Ground-state bootstrap of three coupled Kerr oscillators with two-photon driving

Bosonic modes a, b and c have, with no cut-off on the number of quanta,
  H = a†²a² − a†a − 0.25(a†² + a²) + b†²b² − b†b − 0.25(b†² + b²) + c†²c² − c†c − 0.25(c†² + c²) + 2(a†b + b†a) + 2(a†c + c†a).
Bound its lowest eigenvalue E₀ on both sides.

Bounds, including derived ones, are rounded outwards (lower ones down, upper ones up). Widths and growth factors come from the printed numbers.

Means are taken in a ground state, averaged over (a, b, c) → (−a, −b, −c), (b, c) → (c, b) and complex conjugation, so they are real. The equations of motion are
  [a, H] = 2a†a² − 0.5a† − a + 2b + 2c
  [b, H] = 2b†b² + 2a − 0.5b† − b
  [c, H] = 2c†c² + 2a − 0.5c† − c
Stationarity, ⟨[O, H]⟩ = 0, gives
  O = a²: 4⟨a†a³⟩ − ⟨a†a⟩ + 4⟨ab⟩ + 4⟨ac⟩ − 0.5 = 0
  O = a†b: −2⟨a†b†a²⟩ + 2⟨b†²ab⟩ + 2⟨a†a⟩ − 2⟨b†b⟩ − 2⟨c†b⟩ = 0
  O = ab: 2⟨a†a²b⟩ + 2⟨b†ab²⟩ + 2⟨a²⟩ − 2⟨ab⟩ − ⟨b†a⟩ + 2⟨b²⟩ + 2⟨bc⟩ = 0
  O = b²: 4⟨b†b³⟩ + 4⟨ab⟩ − ⟨b†b⟩ − 0.5 = 0
  O = c²: 4⟨c†c³⟩ + 4⟨ac⟩ − ⟨c†c⟩ − 0.5 = 0
No operator lowers the ground energy, so ⟨O†[H, O]⟩ ≥ 0:
  O = a: −2⟨a†²a²⟩ + 0.5⟨a²⟩ + ⟨a†a⟩ − 2⟨b†a⟩ − 2⟨c†a⟩ ≥ 0
  O = a†: 2⟨a†²a²⟩ − 0.5⟨a²⟩ + 3⟨a†a⟩ + 2⟨b†a⟩ + 2⟨c†a⟩ − 1 ≥ 0
  O = b: −2⟨b†²b²⟩ − 2⟨b†a⟩ + 0.5⟨b²⟩ + ⟨b†b⟩ ≥ 0
  O = b†: 2⟨b†²b²⟩ + 2⟨b†a⟩ − 0.5⟨b²⟩ + 3⟨b†b⟩ − 1 ≥ 0
  O = a†a: ⟨a²⟩ − 2⟨b†a⟩ − 2⟨c†a⟩ ≥ 0
  O = a†b: 2⟨a†²b†a²b⟩ − 2⟨a†b†²ab²⟩ − 2⟨a†b†a²⟩ − 0.5⟨b†a²b⟩ + 0.5⟨a†ab²⟩ + 4⟨a†b†ab⟩ + 2⟨b†²ab⟩ + 2⟨b†c†ab⟩ − 2⟨b†²b²⟩ − 2⟨b†a⟩ + 0.5⟨b²⟩ ≥ 0

By themselves, squares O†O with O above degree 2 add nothing, since their leading terms can't cancel. They count in the rows that impose both ⟨O†O⟩ ≥ 0 and ⟨O†[H, O]⟩ ≥ 0. The table has the least and greatest ⟨H⟩ that the constraints allow, for all O up to a degree, from exactly checked semidefinite duals. The width between them is relative to 2.00, the best upper bound's gain over the best coherent state, whose energy is about −13.416.

constraints | free moments | lower | upper | width | seconds
squares only | 46 | −15.59 | none | — | 0.06
both, degree 2 | 81 | −15.56 | −3.97 | 5.8 | 0.2
both, degree 3 | 272 | −15.445 | −14.23 | 0.61 | 15

A trial state with 18 oscillator states a mode gives E₀ ≤ −15.413. With constraints left out at degree 3, each bound's distance from the opposite end of the best interval, [−15.445, −15.413], grows by the factor in brackets:

restriction | lower | upper
O above degree 2 only annihilates | −15.53 (×3.7) | −4.71 (×8.8)
O above degree 2 has at most one creation operator | −15.492 (×2.5) | −5.67 (×8.0)
no O above degree 2 mixes modes | −15.52 (×3.3) | −5.67 (×8.0)
⟨O†[H, O]⟩ ≥ 0 only to degree 2, stationarity kept | −15.460 (×1.5) | −5.78 (×8.0)
⟨O†O⟩ only to degree 2 | −15.496 (×2.6) | −12.49 (×2.4)

With ⟨H⟩ at most the trial state's energy, the constraints bound other means, beside uncertified values.

mean of | certified at degree 3 | an optimum with squares only
a†a | [2.724, 2.769] | 2.76
b†b | [2.112, 2.153] | 2.14
a†²a² | [6.02, 6.24] | 6.12
a†² + a² | [4.11, 4.29] | 4.23
a†b + b†a | [−4.742, −4.661] | −4.72
a†b† + ab | [−4.12, −3.94] | −4.06
a†b†ab | [5.43, 5.63] | 5.57

The best coherent state, rounded to a = 1.6, b = −1.4 and c = −1.4, gives E₀ ≤ −13.403. The ratio ⟨a†²a²⟩/⟨a†a⟩² is in [0.785, 0.841], so the number distribution is narrower than Poisson's. The covariance of a†a and b†b is negative, in [−0.54, −0.12].